Enclosing the natural occupation numbers of NaSe

NaSe has a bond of 2.61 Å, with z pointing from Na to Se. Ĥ is the Coulomb Hamiltonian of 7 electrons (38 more are frozen) in 9 orbitals: 10σ² 11σ² 5π³ of Hartree–Fock (ROHF) in cc-pVTZ, and the 5 virtual combinations with the largest summed exchange integrals with them. Its rounded integrals define a finite-basis problem, not the continuum one. Energies are in mEh, with totals counted from E(ROHF) = −2561.777 Eh. The spin-averaged Fock levels are 10σ −748 (90% on Se), 11σ −291 (93% on Se), 5π −273/−128, 6π 961/970, 12σ 962 and 2δ 998/999. Percentages are uncertified weights of orbitals on atoms and, below, of vectors in excitations i → a of the ROHF determinant (only the largest are listed).

ψ is the lowest of 1512 ²B₂ states (in C₂v), and n₁ ≥ … ≥ n₉ are the eigenvalues of its spin-summed one-electron density matrix. Given sharp floors L under its energy and β under the next level, bound them from the energies E and occupations of trial states φ: Ritz vectors in the Hartree–Fock determinant's Krylov spaces. Bounds are rounded outwards. Widths are taken from the printed bounds; other table entries, intermediate steps and diagnostics use unrounded values.

As an exception, sums of occupations come from their rounded bounds. The margin (±) from Weyl's inequality is rounded up.

The second ²B₂ level (80% 5π → 6π), rounded down, is β = 770. A verified Cholesky factorization of Ĥ − β plus a rank-one term proves that only ψ lies below it (this step needs the whole matrix, and is not timed below). A converged Temple bound gives L ≈ −59.491. By Eckart, the angle between φ and ψ has sin²θ ≤ (E − L)/(β − L). Half of any orbital's occupation is a probability, sin²α, and no measurement separates two states by more than their angle, so α moves by at most θ. By min–max this holds for each n_k.

Krylov 2 lies 2.9716 above L, so θ ≤ arcsin √(2.9716/829.491) ≈ 0.05989. Its n₅ = 0.0101 has α = 0.0710, so ψ's lies between 2 sin²(0.0710 − θ) and 2 sin²(0.0710 + θ), in [0.0002, 0.0341]. Its n₃ = 1.9836 has α = 1.4803, so ψ's lies between 2 sin²(1.4803 − θ) and 2 sin²(1.4803 + θ), in [1.955, 1.999]. Weyl's inequality with the trace distance gives only n₅ = 0.0101 ± 0.120, which does not even prove it positive. The last column divides by the uncertified true n₅ = 0.0101.
φ | dimension | ms to find φ | E − L | θ ≤ | true θ (uncertified) | n₃ of φ | of ψ | n₅ of φ | of ψ | width/n₅
ROHF | 1 | <0.1 | 59.5 | 0.272 | 0.17 | 2 | [1.856, 2] | 0 | [0, 0.144] | 14
Krylov 2 | 2 | 2 | 2.97 | 0.0599 | 0.038 | 1.9836 | [1.955, 1.999] | 0.0101 | [0.0002, 0.0341] | 3.4
Krylov 4 | 4 | 4 | 0.0812 | 0.00990 | 0.0059 | 1.9816 | [1.9775, 1.9852] | 0.0103 | [0.0076, 0.0134] | 0.57
Krylov 6 | 6 | 5 | 0.00185 | 0.00150 | 0.00098 | 1.9818 | [1.9811, 1.9824] | 0.0101 | [0.00967, 0.01053] | 0.085
Krylov 8 | 8 | 7 | 8.78×10⁻⁵ | 0.000326 | 0.00024 | 1.9818 | [1.98165, 1.98191] | 0.0101 | [0.01000, 0.01019] | 0.019

With Krylov 8's θ ≤ 0.000326:
occupation | φ's natural orbital | in φ | α | in ψ
n₁ | 94% 10σ | 1.98791 | 1.49297 | [1.98780, 1.98801]
n₂ | 94% 11σ | 1.98185 | 1.47538 | [1.98172, 1.98197]
n₃ | 100% 5π | 1.98178 | 1.47521 | [1.98165, 1.98191]
n₄ | 100% 5π | 0.99976 | 0.78528 | [0.9991, 1.0005]
n₅ | 100% 6π | 0.01010 | 0.07111 | [0.01000, 0.01019]
n₆ | 100% 12σ | 0.00998 | 0.07068 | [0.00988, 0.01007]
n₇ | 100% 2δ | 0.00961 | 0.06937 | [0.00951, 0.00970]
n₈ | 100% 6π | 0.00959 | 0.06930 | [0.00950, 0.00969]
n₉ | 100% 2δ | 0.00944 | 0.06874 | [0.00934, 0.00953]

The weak occupations, from n₅ on, add up to [0.04823, 0.04918], while 7 less the others gives [0.0476, 0.0498]. Between 0.02 and 1.98, a common rule for choosing active orbitals, lies n₄, and provably no others. Lowering L by 0.1 would widen n₅ to [0.0072, 0.0135], by 1 to [0.002, 0.023] and by 10 to [0, 0.065].

Varying Na–Se, with new orbitals, Krylov 8 gives:
Na–Se | E − L | β − L | θ ≤ | n₃ of φ | of ψ | n₅ of φ | of ψ
2.30 Å | 8.03×10⁻⁵ | 834 | 0.000311 | 1.9818 (11σ) | [1.98164, 1.98188] | 0.0103 (6π) | [0.01018, 0.01037]
2.61 Å | 8.78×10⁻⁵ | 829 | 0.000326 | 1.9818 (5π) | [1.98165, 1.98191] | 0.0101 (6π) | [0.01000, 0.01019]
3.10 Å | 0.000116 | 828 | 0.000374 | 1.9818 (5π) | [1.98169, 1.98199] | 0.0102 (12σ) | [0.01004, 0.01026]
3.50 Å | 0.000127 | 829 | 0.000392 | 1.9819 (5π) | [1.98175, 1.98205] | 0.0100 (12σ) | [0.00992, 0.01016]
4.20 Å | 0.000115 | 834 | 0.000371 | 1.9820 (5π) | [1.98181, 1.98210] | 0.0097 (2δ) | [0.00963, 0.00985]